Proving Temple's hypothesis for ¹Σg⁺, ³Σu⁺ and ¹Σu⁺ in two electrons on four charges 3/4 (line with spacings R, 2R/3 and R, R = 2.5 bohr)

Two electrons move in the continuum around fixed point charges: X(1), X(2), X(3) and X(4) lie on a line in that order, with spacings R, 2R/3 and R, where R = 2.5. In atomic units Ĥ = h₁ + h₂ + 1/r₁₂, with h = −∇²/2 − (3/4)/r_X(1) − (3/4)/r_X(2) − (3/4)/r_X(3) − (3/4)/r_X(4). Energies omit the Coulomb energy among the centres, (9/16)/1.667 + 2·(9/16)/2.5 + 2·(9/16)/4.167 + (9/16)/6.667 ≈ 1.142. The point group is D∞h, of whose rotations about the z axis only multiples of 45° are used to sort the states. In each of the sectors ¹Σg⁺ (totally symmetric), ³Σu⁺ (transforming like z) and ¹Σu⁺, the levels are E₀ ≤ E₁ ≤ …, with each multiplet counted once. How much repulsion must a bound on E₁ keep for Temple's inequality to bound E₀?

Bounds are rounded outwards (lower ones and ρ down, upper ones up). Gaps and widths come from the printed numbers, and the gaps are rounded up.

For a normalized ψ of K symmetrized correlated Gaussians, λ = ⟨Ĥ⟩ is an upper bound and r = (Ĥ − λ)ψ is the residual. If λ < ρ ≤ E₁, then (Ĥ − E₀)(Ĥ − ρ) ≥ 0, which gives Temple's E₀ ≥ λ − ‖r‖²/(ρ − λ). Even with half its kinetic energy, h is certified to stay above −1.65. So with T the electrons' kinetic energy and any s > 0, Ĥ + c ≥ (T + s)/2 for c = 3.3 + s/2. Dividing the product by Ĥ + c discounts the residual's short wavelengths, and gives the weighted bound E₀ ≥ λ − μ(ρ + c)/(ρ − λ) for a certified μ ≥ 2⟨r|(T + s)⁻¹|r⟩. Both norms are rounded up far enough to cover the rounding of λ.

The states of h below −0.225 are counted by the eigenvalues above 1 of its Birman–Schwinger kernel. Expanding that in 1540 Sturmians, with a bound on the rest, shows that eigenvalue number 28 is at most 0.976, so there are only 27: 5×σg + 4×σu + 3×πu + 2×πg + 2×δg + δu + φu. Gaussian orbitals |i⟩ approximate those, and 2×πu + 2×σu + 2×σg + πg + δg more, marked °, allow for correlation. Bounds on their residuals prove h ≥ Σ eᵢ|i⟩⟨i| − 0.225(1 − P), where P projects on all 39. These are the main ones used below, with their radius about the centre of charge, their mean inverse distance from each kind of centre (which shows where they sit) and their e:

orbital | √⟨r²⟩ | ⟨1/r_X(1)⟩ | ⟨1/r_X(2)⟩ | e
1σg | 1.76 | 0.33 | 0.80 | −1.2254
1σu | 2.99 | 0.46 | 0.47 | −0.9259
2σg | 3.65 | 0.51 | 0.38 | −0.7529
2σu | 4.2 | 0.36 | 0.45 | −0.5097
3σg | 4.4 | 0.23 | 0.30 | −0.4912
3σu | 5.9 | 0.26 | 0.21 | −0.3557
4σg | 6.9 | 0.21 | 0.21 | −0.3457
4σu | 8.1 | 0.17 | 0.20 | −0.2682
6σg° | 4.2 | 0.40 | 0.52 | −0.1543
6σu° | 4.6 | 0.28 | 0.76 | −0.0656

Without repulsion a configuration has its bare energy, the sum of its e. A state with an electron outside P is only known to lie above −1.2254 − 0.225 = −1.4504, a ceiling on every bound from these orbitals. Bazley's projection restores part of the repulsion: by Cauchy–Schwarz, 1/r₁₂ is at least the operator that is (Q r₁₂ Q)⁻¹ on a set Q of configurations and 0 elsewhere, so that replacement lowers every level. A bound is set either by an eigenvalue of the matrix inside Q or by something left outside. Q starts from the lowest two configurations. Each later step adds the lowest one outside if that holds the bound down, and otherwise the one that gains most at that step. The first few give a certificate: with their bare energies D on a diagonal and a rounded matrix M ≥ Q r₁₂ Q, completing squares in D + M⁻¹ − x leaves as many negative ones as there are eigenvalues below x. That is done with the exact M⁻¹ and shown rounded, without terms under 0.0005, and rounding M and x can leave it a little below the table's row for the same configurations. The conclusions use each table's last row, and not these short certificates. Each table also shows how far below λ the two bounds on E₀ fall with that ρ, rounded up.

¹Σg⁺ has 7·8/2 (σg⊗σg) + 6·7/2 (σu⊗σu) + 5·6/2 (πu⊗πu) + 3·4/2 (πg⊗πg) + 3·4/2 (δg⊗δg) + 1·2/2 (δu⊗δu) + 1·2/2 (φu⊗φu) = 78 configurations. With K = 256 (45 s), λ = −1.96803118, ‖r‖² = 0.00314, s = 0.5, c = 3.55 and μ = 6.83×10⁻⁷.

added to Q | its bare energy | ρ set by | ρ | ρ − λ | Temple gap | weighted gap
nothing |  | 1σg 2σg | −1.979 | −0.01096882 | no bound | no bound
(1σg)² | −1.2254 − 1.2254 = −2.4508 | 1σg 2σg | −1.979 | −0.01096882 | no bound | no bound
1σg 2σg | −1.2254 − 0.7529 = −1.9783 | (1σu)² | −1.852 | 0.11603118 | 0.0271 | 0.00001000
(1σu)² | −0.9259 − 0.9259 = −1.8518 | 1σg 3σg | −1.717 | 0.25103118 | 0.0126 | 0.00000499
1σg 3σg | −1.2254 − 0.4912 = −1.7166 | Q's matrix | −1.683 | 0.28503118 | 0.0111 | 0.00000448
1σu 2σu | −0.9259 − 0.5097 = −1.4356 | Q's matrix | −1.677 | 0.29103118 | 0.0108 | 0.00000440
1σg 6σg° | −1.2254 − 0.1543 = −1.3797 | Q's matrix | −1.674 | 0.29403118 | 0.0107 | 0.00000436
all 78 |  | Q's matrix | −1.655 | 0.31303118 | 0.0101 | 0.00000414

In this order it takes two configurations to lift ρ above λ. For the first three, with x = −1.685:

rows of M | rows of M⁻¹, to four decimals | diagonal of D + M⁻¹ − x
2.26  −0.66  0.48 | 0.4727  0.0739  −0.0407 | −0.2931
−0.66  3.67  −1.00 | 0.0739  0.3053  0.0718 | 0.0120
0.48  −1.00  3.76 | −0.0407  0.0718  0.2902 | 0.1234

The quadratic form is about −0.293(v₁ − 0.252v₂ + 0.139v₃)² + 0.129(v₃ + 0.476v₂)² + 0.0014v₂². Outside Q nothing is below 1σg 3σg at −1.7166, so E₁ ≥ −1.7166.

³Σu⁺ has 7·6 (σg⊗σu) + 5·3 (πu⊗πg) + 3·1 (δg⊗δu) = 60 configurations. With K = 256 (43 s), λ = −1.86044858, ‖r‖² = 0.00291, s = 1, c = 3.8 and μ = 5.40×10⁻⁷.

added to Q | its bare energy | ρ set by | ρ | ρ − λ | Temple gap | weighted gap
nothing |  | 1σg 2σu | −1.736 | 0.12444858 | 0.0234 | 0.00000896
1σg 1σu | −1.2254 − 0.9259 = −2.1513 | 1σg 2σu | −1.736 | 0.12444858 | 0.0234 | 0.00000896
1σg 2σu | −1.2254 − 0.5097 = −1.7351 | 1σu 2σg | −1.679 | 0.18144858 | 0.0161 | 0.00000632
1σu 2σg | −0.9259 − 0.7529 = −1.6788 | 1σg 3σu | −1.582 | 0.27844858 | 0.0105 | 0.00000431
1σg 3σu | −1.2254 − 0.3557 = −1.5811 | 1σg 4σu | −1.494 | 0.36644858 | 0.00795 | 0.00000340
1σg 4σu | −1.2254 − 0.2682 = −1.4936 | Q's matrix | −1.491 | 0.36944858 | 0.00788 | 0.00000338
1σu 4σg | −0.9259 − 0.3457 = −1.2716 | Q's matrix | −1.488 | 0.37244858 | 0.00782 | 0.00000336
all 60 |  | Q's matrix | −1.479 | 0.38144858 | 0.00763 | 0.00000329

Dropping the repulsion already gives ρ > λ. For the first three, with x = −1.49:

rows of M | rows of M⁻¹, to four decimals | diagonal of D + M⁻¹ − x
3.68  −0.68  −0.99 | 0.2929  0.0419  0.0500 | −0.3684
−0.68  4.15  0.51 | 0.0419  0.2498  −0.0160 | 0.0047
−0.99  0.51  5.37 | 0.0500  −0.0160  0.1970 | 0.0082

The quadratic form is about −0.368(v₁ − 0.114v₂ − 0.136v₃)² + 0.0150(v₃ − 0.690v₂)² + 0.0023v₂². Outside Q nothing is below 1σg 3σu at −1.5811, so E₁ ≥ −1.5811.

¹Σu⁺ has 7·6 (σg⊗σu) + 5·3 (πu⊗πg) + 3·1 (δg⊗δu) = 60 configurations. With K = 256 (50 s), λ = −1.75819044, ‖r‖² = 0.00341, s = 1, c = 3.8 and μ = 1.01×10⁻⁶.

added to Q | its bare energy | ρ set by | ρ | ρ − λ | Temple gap | weighted gap
nothing |  | 1σg 2σu | −1.736 | 0.02219044 | 0.154 | 0.00009395
1σg 1σu | −1.2254 − 0.9259 = −2.1513 | 1σg 2σu | −1.736 | 0.02219044 | 0.154 | 0.00009395
1σg 2σu | −1.2254 − 0.5097 = −1.7351 | 1σu 2σg | −1.679 | 0.07919044 | 0.0431 | 0.00002706
1σu 2σg | −0.9259 − 0.7529 = −1.6788 | 1σg 3σu | −1.582 | 0.17619044 | 0.0194 | 0.00001272
1σg 3σu | −1.2254 − 0.3557 = −1.5811 | 1σg 4σu | −1.494 | 0.26419044 | 0.0130 | 0.00000882
1σg 4σu | −1.2254 − 0.2682 = −1.4936 | Q's matrix | −1.458 | 0.30019044 | 0.0114 | 0.00000788
1σg 6σu° | −1.2254 − 0.0656 = −1.2910 | Q's matrix | −1.456 | 0.30219044 | 0.0113 | 0.00000784
all 60 |  | ceiling | −1.451 | 0.30719044 | 0.0112 | 0.00000773

Dropping the repulsion already gives ρ > λ. For the first three, with x = −1.444:

rows of M | rows of M⁻¹, to four decimals | diagonal of D + M⁻¹ − x
2.72  −0.97  0.43 | 0.4059  0.0916  −0.0354 | −0.3014
−0.97  4.01  −0.75 | 0.0916  0.2823  0.0576 | −0.0088
0.43  −0.75  2.99 | −0.0354  0.0576  0.3540 | 0.1192

The quadratic form is about −0.301(v₁ − 0.304v₂ + 0.117v₃)² + 0.123(v₃ + 0.380v₂)² + 0.0012v₂². Outside Q nothing is below 1σg 3σu at −1.5811, so E₁ ≥ −1.5811.

Below, E₀ is enclosed by λ and the smallest gap. Separate Ritz calculations bound E₁ from above. The width of E₀'s enclosure is given relative to the ionization energy (the ion's ground energy, from a separate trial function, less this level's upper bound: −1.225 + 1.968 = 0.743 for ¹Σg⁺, −1.225 + 1.860 = 0.635 for ³Σu⁺, −1.225 + 1.758 = 0.533 for ¹Σu⁺).

sector | leading configurations of E₀ → E₁ (uncertified) | E₀ | width | E₁ | E₁ − E₀
¹Σg⁺ | (1σg)² (82%) → 1σg 2σg (59%) | [−1.96803532, −1.96803118] | 0.00056% | [−1.655, −1.642] | [0.313, 0.327]
³Σu⁺ | 1σg 1σu (95%) → 1σg 2σu (70%) | [−1.86045187, −1.86044858] | 0.00052% | [−1.479, −1.474] | [0.381, 0.387]
¹Σu⁺ | 1σg 1σu (83%) → not identified | [−1.75819817, −1.75819044] | 0.0015% | [−1.451, −1.439] | [0.307, 0.320]

The second Ritz value of ψ's Gaussians, −1.470 in ³Σu⁺ and −1.436 in ¹Σu⁺, is above E₁ and would be a false ρ. The lowest triplet is ³Σu⁺, as the same methods give ³Σg⁺ ≥ −1.7043, ³Πu ≥ −1.5650, ³Πg ≥ −1.4573 and at least −1.4504 in every other sector.